The Neumann gap of a polyomino of 13 squares

· · · A · ·
· · · B · ·
· C · D · ·
E F G H I J
K L · M · ·

With ∂ψ/∂n = 0 on the boundary of these 13 unit squares, the continuum −∇² has λ₁ = 0. Bound λ₂. Where is its eigenfunction steepest?

Bounds are rounded outwards (lower ones down, upper ones up). Widths come from the printed bounds.

Let m be the mean of ψ on a square. Over adjacent pairs, Σ(m − m′)² ≤ ∫|∇ψ|², and the variance within the squares is at most ∫|∇ψ|²/π². Adding the variances between and within them gives 1/λ₂ ≤ 1/a + 1/π², where a is the gap of the squares' graph Laplacian.

Dropping KL leaves a tree. Join every pair of squares by its path. By Cauchy–Schwarz, 13/a is at most the largest total length of the paths through one link.

link | smaller side | sizes | each side's summed distances to it | total length
GH | CEFGKL | 6, 7 | 10, 10 | 6×7 + 7×10 + 6×10 = 172
FG | CEFKL | 5, 8 | 5, 17 | 5×8 + 8×5 + 5×17 = 165
DH | ABD | 3, 10 | 3, 20 | 3×10 + 10×3 + 3×20 = 120
BD | AB | 2, 11 | 1, 30 | 2×11 + 11×1 + 2×30 = 93
EF | EK | 2, 11 | 1, 27 | 2×11 + 11×1 + 2×27 = 87
HI | IJ | 2, 11 | 1, 23 | 2×11 + 11×1 + 2×23 = 79
AB | A | 1, 12 | 0, 41 | 12 + 41 = 53
EK | K | 1, 12 | 0, 38 | 12 + 38 = 50
IJ | J | 1, 12 | 0, 34 | 12 + 34 = 46
CF | C | 1, 12 | 0, 29 | 12 + 29 = 41
FL | L | 1, 12 | 0, 29 | 12 + 29 = 41
HM | M | 1, 12 | 0, 25 | 12 + 25 = 37

So a ≥ 13/172 and λ₂ ≥ 0.0750. The full Laplacian has the diagonal (1, 2, 1, 2, 2, 4, 2, 4, 2, 1, 2, 2, 1). With 0.123 taken off it, the pivots are 0.877, 0.737, 0.877, 0.520, 1.88, 2.20, 1.42, 1.25, 1.08, −0.051, 1.44, 1.77, 0.0086. Only J's is negative, so a > 0.123 and λ₂ ≥ 0.121. From above, try a bilinear ψ with these corner values:

  ·   ·   ·  21  21   ·   ·
  ·   ·   ·  19  19   ·   ·
  · −13 −14  14  14   ·   ·
−17 −15 −10   4   9  11  12
−17 −16 −11   2   7  11  12
−18 −16 −16   5   4   ·   ·

Summed from A to M, ∫|∇ψ|² = (24 + 150 + 66 + 400 + 16 + 156 + 1108 + 174 + 64 + 6 + 16 + 100 + 60)/6 = 390, ∫ψ² = (14412 + 9876 + 6108 + 3976 + 9514 + 6162 + 1060 + 1176 + 3280 + 4764 + 10108 + 7876 + 750)/36 = 13177/6 and ∫ψ = 1/4. Without its mean, ψ gives λ₂ ≤ 0.178. On triangles of diameter h, Crouzeix–Raviart elements with Liu's correction, and conforming linear ones, give these lower and upper bounds:

h | edges | lower | upper | width/upper | time
1 | 91 | 0.134 | 0.180 | 26% | 10 ms
1/2 | 338 | 0.146 | 0.165 | 12% | 20 ms
1/4 | 1300 | 0.1513 | 0.1585 | 4.5% | 30 ms
1/8 | 5096 | 0.1533 | 0.1563 | 1.9% | 0.2 s (also bounding λ₃ to λ₆)

As the last mesh also gives λ₃ ≥ 0.317, the level is simple. An accurate trial state spends these percentages of its kinetic energy in each square, uncertified:

 ·  ·  ·  1  ·  ·
 ·  ·  ·  6  ·  ·
 ·  2  · 14  ·  ·
 1 12 43 14  2 <1
<1  4  ·  1  ·  ·

D, G and H take 71% of it, on 23% of the area.